Lehmann's and Ritz's bounds from two functions for a quadratic-plus-quartic potential in three dimensions

(a) A particle in three dimensions has H = −∇² + V with V = r⁴/5 + r²/4 (ħ²/2m = 1). E₀ < E₁ < … are its levels with angular momentum ℓ = 1. Enclose E₀ and E₁ with 2 × 2 matrices.
(b) As in (a), with ℓ = 2.
(c) As in (a), with ℓ = 3.

Bounds, including those on roots, are rounded outwards (lower ones down, upper ones up). Percentage gaps come from the rounded numbers as printed.

(a) Writing ψ = rYf(r), with Y a spherical harmonic, makes f a radial function in 5 dimensions, with ∇²f = f″ + 4f′/r and weight r⁴.

The harmonic potential V₀ = 9r²/4 has levels eₙ = (3/2)(4n + 5). Since
  V − V₀ + 5 = r⁴/5 − 2r² + 5 = (1/5)(r² − 5)² ≥ 0
min–max gives E₂ ≥ 39/2 − 5 = 29/2.

Put K = H − 29/2, and take χ₁ = φ = e^(−3r²/4) and χ₂ = r²φ. Then Kχ₁ = (r⁴/5 − 2r² − 7)φ and Kχ₂ = (r⁶/5 − 2r⁴ − r² − 10)φ. Averaging over the normalized φ², ⟨rⁿ⁺²⟩/⟨rⁿ⟩ = (n + 5)/3, so ⟨r²⟩ = 5/3, ⟨r⁴⟩ = 35/9, ⟨r⁶⟩ = 35/3, ⟨r⁸⟩ = 385/9, ⟨r¹⁰⟩ = 5005/27 and ⟨r¹²⟩ = 25025/27. Then
  A₁₁ = (χ₁, Kχ₁) = ⟨r⁴/5 − 2r² − 7⟩ = 7/9 − 10/3 − 7 = −86/9
  A₁₂ = (χ₁, Kχ₂) = ⟨r⁶/5 − 2r⁴ − r² − 10⟩ = 7/3 − 70/9 − 5/3 − 10 = −154/9
  A₂₂ = (χ₂, Kχ₂) = ⟨r⁸/5 − 2r⁶ − r⁴ − 10r²⟩ = 77/9 − 70/3 − 35/9 − 50/3 = −106/3
  B₁₁ = (Kχ₁, Kχ₁) = ⟨r⁸/25 − 4r⁶/5 + 6r⁴/5 + 28r² + 49⟩ = 77/45 − 28/3 + 14/3 + 140/3 + 49 = 4172/45
  B₁₂ = (Kχ₁, Kχ₂) = ⟨r¹⁰/25 − 4r⁸/5 + 12r⁶/5 + 14r⁴ + 27r² + 70⟩ = 1001/135 − 308/9 + 28 + 490/9 + 45 + 70 = 23036/135
  B₂₂ = (Kχ₂, Kχ₂) = ⟨r¹²/25 − 4r¹⁰/5 + 18r⁸/5 + 41r⁴ + 20r² + 100⟩ = 1001/27 − 4004/27 + 154 + 1435/9 + 100/3 + 100 = 3020/9
and the overlaps are S = [[1, 5/3], [5/3, 35/9]]. A is negative definite, with determinant 3632/81.

Write E = 29/2 − s. Ritz's det(A + sS) = 0 is 45s² − 626s + 1816 = 0, with roots of at least 9.7882 and 4.1228. Lehmann's det(B + sA) = 0 is 51075s² − 732000s + 2269844 = 0, with roots of at most 9.7945 and 4.5374. The latter is Ritz's method for 1/K on the vectors Kχ, and gives lower bounds on E₀ and E₁, since K has no third negative level.

So 4.7055 ≤ E₀ ≤ 4.7118 and 9.9626 ≤ E₁ ≤ 10.3772, gaps of 0.12% and 7.6% of the numerical spacing. The uncertified numerical values are 4.70749 and 10.16360.

(b) Writing ψ = r²Yf(r), with Y a spherical harmonic, makes f a radial function in 7 dimensions, with ∇²f = f″ + 6f′/r and weight r⁶.

The harmonic potential V₀ = 9r²/4 has levels eₙ = (3/2)(4n + 7). Since
  V − V₀ + 5 = r⁴/5 − 2r² + 5 = (1/5)(r² − 5)² ≥ 0
min–max gives E₂ ≥ 45/2 − 5 = 35/2.

Put K = H − 35/2, and take χ₁ = φ = e^(−3r²/4) and χ₂ = r²φ. Then Kχ₁ = (r⁴/5 − 2r² − 7)φ and Kχ₂ = (r⁶/5 − 2r⁴ − r² − 14)φ. Averaging over the normalized φ², ⟨rⁿ⁺²⟩/⟨rⁿ⟩ = (n + 7)/3, so ⟨r²⟩ = 7/3, ⟨r⁴⟩ = 7, ⟨r⁶⟩ = 77/3, ⟨r⁸⟩ = 1001/9, ⟨r¹⁰⟩ = 5005/9 and ⟨r¹²⟩ = 85085/27. Then
  A₁₁ = (χ₁, Kχ₁) = ⟨r⁴/5 − 2r² − 7⟩ = 7/5 − 14/3 − 7 = −154/15
  A₁₂ = (χ₁, Kχ₂) = ⟨r⁶/5 − 2r⁴ − r² − 14⟩ = 77/15 − 14 − 7/3 − 14 = −126/5
  A₂₂ = (χ₂, Kχ₂) = ⟨r⁸/5 − 2r⁶ − r⁴ − 14r²⟩ = 1001/45 − 154/3 − 7 − 98/3 = −3094/45
  B₁₁ = (Kχ₁, Kχ₁) = ⟨r⁸/25 − 4r⁶/5 + 6r⁴/5 + 28r² + 49⟩ = 1001/225 − 308/15 + 42/5 + 196/3 + 49 = 23996/225
  B₁₂ = (Kχ₁, Kχ₂) = ⟨r¹⁰/25 − 4r⁸/5 + 12r⁶/5 + 66r⁴/5 + 35r² + 98⟩ = 1001/45 − 4004/45 + 308/5 + 462/5 + 245/3 + 98 = 4004/15
  B₂₂ = (Kχ₂, Kχ₂) = ⟨r¹²/25 − 4r¹⁰/5 + 18r⁸/5 − 8r⁶/5 + 57r⁴ + 28r² + 196⟩ = 17017/135 − 4004/9 + 2002/5 − 616/15 + 399 + 196/3 + 196 = 94612/135
and the overlaps are S = [[1, 7/3], [7/3, 7]]. A is negative definite, with determinant 47824/675.

Write E = 35/2 − s. Ritz's det(A + sS) = 0 is 75s² − 1110s + 3416 = 0, with roots of at least 10.4353 and 4.3646. Lehmann's det(B + sA) = 0 is 2745s² − 41628s + 135188 = 0, with roots of at most 10.4541 and 4.711.

So 7.0459 ≤ E₀ ≤ 7.0647 and 12.7890 ≤ E₁ ≤ 13.1354, gaps of 0.32% and 5.8% of the numerical spacing. The uncertified numerical values are 7.05043 and 12.99108.

(c) Writing ψ = r³Yf(r), with Y a spherical harmonic, makes f a radial function in 9 dimensions, with ∇²f = f″ + 8f′/r and weight r⁸.

The harmonic potential V₀ = 9r²/4 has levels eₙ = (3/2)(4n + 9). Since
  V − V₀ + 5 = r⁴/5 − 2r² + 5 = (1/5)(r² − 5)² ≥ 0
min–max gives E₂ ≥ 51/2 − 5 = 41/2.

Put K = H − 41/2, and take χ₁ = φ = e^(−3r²/4) and χ₂ = r²φ. Then Kχ₁ = (r⁴/5 − 2r² − 7)φ and Kχ₂ = (r⁶/5 − 2r⁴ − r² − 18)φ. Averaging over the normalized φ², ⟨rⁿ⁺²⟩/⟨rⁿ⟩ = (n + 9)/3, so ⟨r²⟩ = 3, ⟨r⁴⟩ = 11, ⟨r⁶⟩ = 143/3, ⟨r⁸⟩ = 715/3, ⟨r¹⁰⟩ = 12155/9 and ⟨r¹²⟩ = 230945/27. Then
  A₁₁ = (χ₁, Kχ₁) = ⟨r⁴/5 − 2r² − 7⟩ = 11/5 − 6 − 7 = −54/5
  A₁₂ = (χ₁, Kχ₂) = ⟨r⁶/5 − 2r⁴ − r² − 18⟩ = 143/15 − 22 − 3 − 18 = −502/15
  A₂₂ = (χ₂, Kχ₂) = ⟨r⁸/5 − 2r⁶ − r⁴ − 18r²⟩ = 143/3 − 286/3 − 11 − 54 = −338/3
  B₁₁ = (Kχ₁, Kχ₁) = ⟨r⁸/25 − 4r⁶/5 + 6r⁴/5 + 28r² + 49⟩ = 143/15 − 572/15 + 66/5 + 84 + 49 = 588/5
  B₁₂ = (Kχ₁, Kχ₂) = ⟨r¹⁰/25 − 4r⁸/5 + 12r⁶/5 + 62r⁴/5 + 43r² + 126⟩ = 2431/45 − 572/3 + 572/5 + 682/5 + 129 + 126 = 16612/45
  B₂₂ = (Kχ₂, Kχ₂) = ⟨r¹²/25 − 4r¹⁰/5 + 18r⁸/5 − 16r⁶/5 + 73r⁴ + 36r² + 324⟩ = 46189/135 − 9724/9 + 858 − 2288/15 + 803 + 108 + 324 = 162292/135
and the overlaps are S = [[1, 3], [3, 11]]. A is negative definite, with determinant 21776/225.

Write E = 41/2 − s. Ritz's det(A + sS) = 0 is 225s² − 3450s + 10888 = 0, with roots of at least 10.889 and 4.443. Lehmann's det(B + sA) = 0 is 12249s² − 192900s + 645284 = 0, with roots of at most 10.928 and 4.822.

So 9.572 ≤ E₀ ≤ 9.611 and 15.678 ≤ E₁ ≤ 16.057, gaps of 0.61% and 6.0% of the numerical spacing. The uncertified numerical values are 9.5817 and 15.9399.